Casimir bounds for Mn₄ as a triangle with a dangling site

Sites 1, 2 are Mn³⁺ (s = 2); sites 3, 4 are Mn⁴⁺ (s = 3/2). H = Σ J Sᵢ·Sⱼ over 4 bonds (model values, cm⁻¹):
J = 30 on 3–4
J = 20 on 1–3, 2–3
J = −20 on 1–2
Bound E₀, the lowest of its 400 energies, by splitting H into solvable pieces.

Bounds are rounded outwards (lower ones down, upper ones up). Gaps, the slack and its shares come from the printed numbers.

If H is a sum of pieces, E₀ is at least the sum of their lowest eigenvalues. S(A) sums the spins on the sites A, so S(A)² = Σ s(s+1) + 2Σ Sᵢ·Sⱼ. Two such spins of sizes a and b, coupled to c (written a ⊗ b → c), have S(A)·S(B) = [c(c+1) − a(a+1) − b(b+1)]/2. Images are under (1 2).

Minimizing each bond, E₀ ≥ −20×2×2 − 2×20×(3/2)×(2 + 1) − 30×(3/2)×(3/2 + 1) = −372.5. That would need S₃·S(1,2,4) = −2×4.5 − 3.75 = −12.75, below its minimum −9.75.

A star is a site with some of its neighbours. A linear program shares the couplings among stars:
  10 S₃·S(1,2,4) ≥ −10×(3/2)×(11/2 + 1) = −97.5
  10 S₃·S(1,4) ≥ −10×(3/2)×(7/2 + 1) = −67.5; likewise S₃·S(2,4)
  −20 S₁·S₂ ≥ −20×2×2 = −80
Pairs in several pieces get their full J: 2×10 = 20 on 1–3; 3×10 = 30 on 3–4 (and pairs equivalent by symmetry). So E₀ ≥ −97.5 − 2×67.5 − 80 = −312.5. Triangles such as S(1,2,3)² gain nothing.

Any state's mean energy bounds E₀ from above. A collinear state with 3 down satisfies every bond and gives −80 − 67.5 − 2×60 = −267.5. In a coupled state Sᵢ acts as gᵢS(A) (projection theorem), with g = 1 at first. Joining A to B adds the energy K times the product S(A)·S(B), where K = Σ J gᵢgⱼ over the bonds between them:
  Align S(1,2,4) to 11/2: g = 3/11 for s = 3/2 and 4/11 for s = 2, inner bonds −20×4 = −80.
  S(1,2,4) with S₃, 11/2 ⊗ 3/2 → 4: product (20 − 35.75 − 3.75)/2 = −9.75, K = 2×20×(4/11) + 30×(3/11) = 250/11, energy −4875/22.
So E₀ ≤ −80 − 4875/22 = −6635/22, with S = 4.

method | certified E₀ | relative gap to −302.699
4 bonds | ≥ −372.50 | 23%
+ 6 stars | ≥ −312.50 | 3.2%
+ 1 triangle | ≥ −312.50 | 3.2%
+ mixtures of S(A)², S(B)², S(A)·S(B) (<0.1 s) | ≥ −312.50 | 3.2%
SDP, ⟨O†O⟩ ≥ 0 for O linear in the spins (4 moments, <0.1 s) | ≥ −422.24 | 39%
SDP, O quadratic (17 moments, <0.1 s) | ≥ −302.736 | 0.012%
collinear | ≤ −267.50 | 12%
coupled | ≤ −301.59 | 0.37%
diagonalization (blocks ≤ 13, <0.1 s) | −302.700 to −302.699 | 0

Uncertified ⟨Sᵢ·Sⱼ⟩, averaged over images, in the ground state (coupled state in brackets): 4.00 (4.00) on 1–2, −3.42 (−3.55) on 1–3, −2.87 (−2.66) on 3–4. The last split's slack, −302.699 + 312.5 = 9.801, divides among its pieces by how far their means in that state (from unrounded correlations) exceed their minima:
piece | mean | minimum | share with images
10 S₃·S(1,4) | −62.84 | −67.5 | 95%
10 S₃·S(1,2,4) | −97.02 | −97.5 | 5%
−20 S₁·S₂ | −80 | −80 | 0%

Diagonalization finds S = 4 for the ground state. It puts other total spins, led by 3, above −261.21, so at least 41.489 cm⁻¹ higher.